Free energy of the face-cubic antiferromagnet on the ruby lattice

The infinite ruby lattice has sites A to F in each cell (x,y). The bonds are A–B, A–C, A–D(−1,0), A–E(0,−1), B–C, B–D, B–F(0,−1), C–E, C–F(−1,0), D–E, D–F, E–F and their translates, where a bare letter means cell 0. Each site has a unit vector along one of the axes X, Y, Z or their opposites x, y, z, and cᵢⱼ is the scalar product of two of them. The Boltzmann weight has a factor (1/2)^cᵢⱼ for each bond. Z sums these weights on a box of N sites with free boundaries. Bound p = lim (ln Z)/N, which is −βf per site.

Bounds are rounded outwards (lower ones down, upper ones up). Gaps and percentages come from the printed numbers.

The best product state found is uniform. Its mean log weight is zero, so its entropy gives p ≥ 1.7917 (Gibbs–Bogoliubov).

Order the sites by y, then x, then letter, and write the weight as a product of one factor W per site, which depends on that site and on a few earlier ones, its shield. Summing over the last site turns its W into a number R(shield), and so on backwards, so each site multiplies Z by between min R and max R. Moving a positive factor from some sites in one W to their translates in another leaves p unchanged, and can make R more even. Each site is numbered 0, and its shield 1, 2, … is the first k of its list, but always includes those before the semicolon, with which it interacts.
A: D(−1,0), E(0,−1); F(−1,0), F(0,−1), E(1,−1), F(1,−1)
B: A, F(0,−1); F(−1,0), E(1,−1), F(1,−1), E(2,−1)
C: B, A, F(−1,0); E(1,−1), F(1,−1), E(−1,0)
D: B; C, E(1,−1), F(1,−1), E(2,−1), F(−1,0)
E: D, C; F(1,−1), E(1,−1), F(−1,0), E(−1,0)
F: E, D; F(1,−1), E(1,−1), E(2,−1), F(−1,0)
Shield states are listed up to rotations and reflections of all the spins together.

With nothing moved, only the sites that interact with site 0 matter.
A: W = (1/2)^(c₀₁ + c₀₂), so R(XX) = 1/4 + 4 + 4 = 33/4, R(XY) = 2×1/2 + 2 + 2×2 = 7, R(Xx) = 6.
B: W = (1/2)^(c₀₁ + c₀₂), so R(XX) = 1/4 + 4 + 4 = 33/4, R(XY) = 2×1/2 + 2 + 2×2 = 7, R(Xx) = 6.
C: W = (1/2)^(c₀₁ + c₀₂ + c₀₃), so R(XXX) = 1/8 + 4 + 8 = 97/8, R(XXY) = R(XYX) = R(XYY) = 1/4 + 1/2 + 2 + 4 + 2 = 35/4, R(XYZ) = 3×1/2 + 3×2 = 15/2, and otherwise R = 13/2.
D: W = (1/2)^c₀₁, and R = 1/2 + 4 + 2 = 13/2 always.
E: W = (1/2)^(c₀₁ + c₀₂), so R(XX) = 1/4 + 4 + 4 = 33/4, R(XY) = 2×1/2 + 2 + 2×2 = 7, R(Xx) = 6.
F: W = (1/2)^(c₀₁ + c₀₂), so R(XX) = 1/4 + 4 + 4 = 33/4, R(XY) = 2×1/2 + 2 + 2×2 = 7, R(Xx) = 6.
Hence 6 × 6 × 13/2 × 13/2 × 6 × 6 ≤ e^(6p) ≤ 33/4 × 33/4 × 97/8 × 13/2 × 33/4 × 33/4, and 1.818 ≤ p ≤ 2.135.

At k = 1, move factors from 1,2 of C to 0,1 of B and 1,2 of F to 0,1 of E.
A: W = (1/2)^(c₀₁ + c₀₂), so R(XX) = 1/4 + 4 + 4 = 33/4, R(XY) = 2×1/2 + 2 + 2×2 = 7, R(Xx) = 6.
B: W = (1/2)^(c₀₁ + c₀₂) · (4/3)^c₀₁, so R(XX) = 1/3 + 4 + 3 = 22/3, R(XY) = 2/3 + 1/2 + 2 + 3/2 + 2 = 20/3, R(Xx) = 4/3 + 4 + 3/4 = 73/12.
C: W = (1/2)^(c₀₁ + c₀₂ + c₀₃) · (3/4)^c₁₂, so R(XXX) = 3/32 + 4×3/4 + 6 = 291/32, R(XXY) = 105/16, R(XXx) = 3/8 + 4×3/4 + 3/2 = 39/8, R(XYX) = R(XYY) = 35/4, R(XYZ) = 15/2, R(XYx) = R(XYy) = 13/2, R(XxX) = R(XxY) = R(Xxx) = 26/3.
D: W = (1/2)^c₀₁, and R = 1/2 + 4 + 2 = 13/2 always.
E: W = (1/2)^(c₀₁ + c₀₂) · (5/4)^c₀₁, so R(XX) = 5/16 + 4 + 16/5 = 601/80, R(XY) = 5/8 + 1/2 + 2 + 8/5 + 2 = 269/40, R(Xx) = 5/4 + 4 + 4/5 = 121/20.
F: W = (1/2)^(c₀₁ + c₀₂) · (4/5)^c₁₂, so R(XX) = 1/5 + 4×4/5 + 16/5 = 33/5, R(XY) = 2×1/2 + 2 + 2×2 = 7, R(Xx) = 6×5/4 = 15/2.
Hence 6 × 73/12 × 39/8 × 13/2 × 121/20 × 33/5 ≤ e^(6p) ≤ 33/4 × 22/3 × 291/32 × 13/2 × 601/80 × 15/2, and 1.790 ≤ p ≤ 2.036.

Next, arbitrary moved factors are optimized for each side separately, the lower one by a local search. The upper bound is then the Markov entropy decomposition, which replaces the entropy per site by that of a site given its shield. Gaps are relative to Δ = p − 1.7918, the gain over uniformly random states, which is 0.150 at the midpoint of the best bounds.
k | shield states | p ≥ | p ≤ | gap/Δ | time
1 | 24 | 1.845 | 2.022 | 118% | 0.09 s
2 | 26 | 1.865 | 2.004 | 93% | 0.1 s
3 | 66 | 1.909 | 1.970 | 41% | 0.2 s
4 | 288 | 1.9397 | 1.9446 | 3.3% | 0.2 s
5 | 1,416 | 1.9416 | 1.9429 | 0.87% | 1 s
6 | 7,488 | 1.94197 | 1.94246 | 0.33% | 18 s

The Bethe approximation, 1.9518, lies 6.2% of Δ above the best upper bound. At k = 4, the upper bound is 2.135 with nothing moved, no better with one-site factors, 1.9455 with pairs, 1.9447 with triples and 1.9446 with four-site factors, as with all factors.

The local distribution that attains the k = 6 upper bound has, uncertified, ⟨cᵢⱼ⟩ = −0.212, against 0 in the product state. With the weight (1/2)^(cᵢⱼ) changed to w^(cᵢⱼ), w = 10/21 gives p ≤ 1.96383 and w = 21/40 gives p ≤ 1.92245. As p is convex in ln w, with slope 2⟨cᵢⱼ⟩, chords to p ≥ 1.94197 prove −0.225 ≤ ⟨cᵢⱼ⟩ ≤ −0.200, averaged over bonds. For the entropy s = p − 2⟨cᵢⱼ⟩ ln(1/2) that means 1.630 ≤ s ≤ 1.666, out of ln 6 = 1.792.